Testing 13 moments of four fermion modes

The c are fermion operators, and n = c†c. Does any state have these means?
  (a) ⟨n₁⟩ = 0.8, ⟨n₂⟩ = 0.5, ⟨n₃⟩ = 0.5, ⟨n₄⟩ = 0.1, ⟨n₁n₂⟩ = 0.4, ⟨n₂n₃⟩ = 0.1, ⟨n₂n₄⟩ = 0, ⟨c†₁c₃⟩ = −0.2, ⟨c†₁c₄⟩ = −0.2, ⟨c†₃c₄⟩ = 0.2, ⟨n₂c†₁c₃⟩ = −0.2, ⟨n₂c†₁c₄⟩ = 0, ⟨n₂c†₃c₄⟩ = 0
  (b) ⟨n₁⟩ = 0.5, ⟨n₂⟩ = 0.1, ⟨n₃⟩ = 0.16, ⟨n₄⟩ = 0.34, ⟨n₁n₂⟩ = 0.06, ⟨n₂n₃⟩ = 0.1, ⟨n₂n₄⟩ = 0.04, ⟨c†₁c₃⟩ = −0.42, ⟨c†₁c₄⟩ = 0.32, ⟨c†₃c₄⟩ = −0.3, ⟨n₂c†₁c₃⟩ = −0.3, ⟨n₂c†₁c₄⟩ = −0.08, ⟨n₂c†₃c₄⟩ = 0.1
  (c) ⟨n₁⟩ = 0.1, ⟨n₂⟩ = 0.1, ⟨n₃⟩ = 0.9, ⟨n₄⟩ = 0.9, ⟨n₁n₂⟩ = 0, ⟨n₂n₃⟩ = 0.05, ⟨n₂n₄⟩ = 0.05, ⟨c†₁c₃⟩ = −0.2, ⟨c†₁c₄⟩ = −0.2, ⟨c†₃c₄⟩ = −0.1, ⟨n₂c†₁c₃⟩ = 0, ⟨n₂c†₁c₄⟩ = −0.2, ⟨n₂c†₃c₄⟩ = −0.05
  (d) ⟨n₁⟩ = 0.14, ⟨n₂⟩ = 0.66, ⟨n₃⟩ = 0.44, ⟨n₄⟩ = 0.46, ⟨n₁n₂⟩ = 0.04, ⟨n₂n₃⟩ = 0.36, ⟨n₂n₄⟩ = 0.26, ⟨c†₁c₃⟩ = −0.1, ⟨c†₁c₄⟩ = −0.06, ⟨c†₃c₄⟩ = 0.28, ⟨n₂c†₁c₃⟩ = −0.32, ⟨n₂c†₁c₄⟩ = −0.02, ⟨n₂c†₃c₄⟩ = 0.36

(a) For A = x₁·c†₁c†₂ + x₂·c†₂c†₃ + x₃·c†₂c†₄ with real x, every state has ⟨A†A⟩ = xᵀMx ≥ 0 (the Q condition). Here Mᵢⱼ is the real part of ⟨Oᵢ†Oⱼ⟩, for the operators O in A. The given means are real, so the adjoint of each operator has the same mean:
  M₁₁ = 1 − ⟨n₁⟩ − ⟨n₂⟩ + ⟨n₁n₂⟩; M₁₂ = ⟨c†₁c₃⟩ − ⟨n₂c†₁c₃⟩; M₁₃ = ⟨c†₁c₄⟩ − ⟨n₂c†₁c₄⟩
  M₂₂ = 1 − ⟨n₂⟩ − ⟨n₃⟩ + ⟨n₂n₃⟩; M₂₃ = −⟨c†₃c₄⟩ + ⟨n₂c†₃c₄⟩
  M₃₃ = 1 − ⟨n₂⟩ − ⟨n₄⟩ + ⟨n₂n₄⟩
With the given numbers, M = [[0.1, 0, −0.2], [0, 0.1, −0.2], [−0.2, −0.2, 0.4]]. No principal 2 × 2 minor is negative. Completing squares,
  10xᵀMx = (x₁ − 2x₃)² + (x₂ − 2x₃)² − 4x₃².

The squared forms are independent, so a negative coefficient makes xᵀMx negative for some x, and no state has these means. For example, A = c†₁c†₂ + c†₂c†₃ + c†₂c†₄ demands 3 − ⟨n₁⟩ − 3⟨n₂⟩ − ⟨n₃⟩ − ⟨n₄⟩ + 2⟨c†₁c₃⟩ + 2⟨c†₁c₄⟩ − 2⟨c†₃c₄⟩ + ⟨n₁n₂⟩ + ⟨n₂n₃⟩ + ⟨n₂n₄⟩ − 2⟨n₂c†₁c₃⟩ − 2⟨n₂c†₁c₄⟩ + 2⟨n₂c†₃c₄⟩ ≥ 0, but 3 − 0.8 − 3·0.5 − 0.5 − 0.1 + 2·(−0.2) + 2·(−0.2) − 2·0.2 + 0.4 + 0.1 − 2·(−0.2) = −0.2.

(b) With the given numbers, M = [[0.46, −0.12, 0.4], [−0.12, 0.84, 0.4], [0.4, 0.4, 0.6]]. Completing squares,
  50xᵀMx = (10/3)(2x₁ + 2x₂ + 3x₃)² + (29/3)(x₁ − 2x₂)² − 10x₂².

No state has these means: A = 2c†₁c†₂ + c†₂c†₃ − 2c†₂c†₄ demands 9 − 4⟨n₁⟩ − 9⟨n₂⟩ − ⟨n₃⟩ − 4⟨n₄⟩ + 4⟨c†₁c₃⟩ − 8⟨c†₁c₄⟩ + 4⟨c†₃c₄⟩ + 4⟨n₁n₂⟩ + ⟨n₂n₃⟩ + 4⟨n₂n₄⟩ − 4⟨n₂c†₁c₃⟩ + 8⟨n₂c†₁c₄⟩ − 4⟨n₂c†₃c₄⟩ ≥ 0, but 9 − 4·0.5 − 9·0.1 − 0.16 − 4·0.34 + 4·(−0.42) − 8·0.32 + 4·(−0.3) + 4·0.06 + 0.1 + 4·0.04 − 4·(−0.3) + 8·(−0.08) − 4·0.1 = −0.2.

(c) With the given numbers, M = [[0.8, −0.2, 0], [−0.2, 0.05, 0.05], [0, 0.05, 0.05]]. Completing squares,
  20xᵀMx = (x₂ + x₃)² + (4x₁ − x₂)² − x₂².

No state has these means: A = c†₁c†₂ + 3c†₂c†₃ − 2c†₂c†₄ demands 14 − ⟨n₁⟩ − 14⟨n₂⟩ − 9⟨n₃⟩ − 4⟨n₄⟩ + 6⟨c†₁c₃⟩ − 4⟨c†₁c₄⟩ + 12⟨c†₃c₄⟩ + ⟨n₁n₂⟩ + 9⟨n₂n₃⟩ + 4⟨n₂n₄⟩ − 6⟨n₂c†₁c₃⟩ + 4⟨n₂c†₁c₄⟩ − 12⟨n₂c†₃c₄⟩ ≥ 0, but 14 − 0.1 − 14·0.1 − 9·0.9 − 4·0.9 + 6·(−0.2) − 4·(−0.2) + 12·(−0.1) + 9·0.05 + 4·0.05 + 4·(−0.2) − 12·(−0.05) = −0.35.

(d) With the given numbers, M = [[0.24, 0.22, −0.04], [0.22, 0.26, 0.08], [−0.04, 0.08, 0.14]]. Completing squares,
  50xᵀMx = (1/7)(−2x₁ + 4x₂ + 7x₃)² + (1/21)(17x₁ + 15x₂)² − (7/3)x₁².

No state has these means: A = c†₁c†₂ − c†₂c†₃ + c†₂c†₄ demands 3 − ⟨n₁⟩ − 3⟨n₂⟩ − ⟨n₃⟩ − ⟨n₄⟩ − 2⟨c†₁c₃⟩ + 2⟨c†₁c₄⟩ + 2⟨c†₃c₄⟩ + ⟨n₁n₂⟩ + ⟨n₂n₃⟩ + ⟨n₂n₄⟩ + 2⟨n₂c†₁c₃⟩ − 2⟨n₂c†₁c₄⟩ − 2⟨n₂c†₃c₄⟩ ≥ 0, but 3 − 0.14 − 3·0.66 − 0.44 − 0.46 − 2·(−0.1) + 2·(−0.06) + 2·0.28 + 0.04 + 0.36 + 0.26 + 2·(−0.32) − 2·(−0.02) − 2·0.36 = −0.04.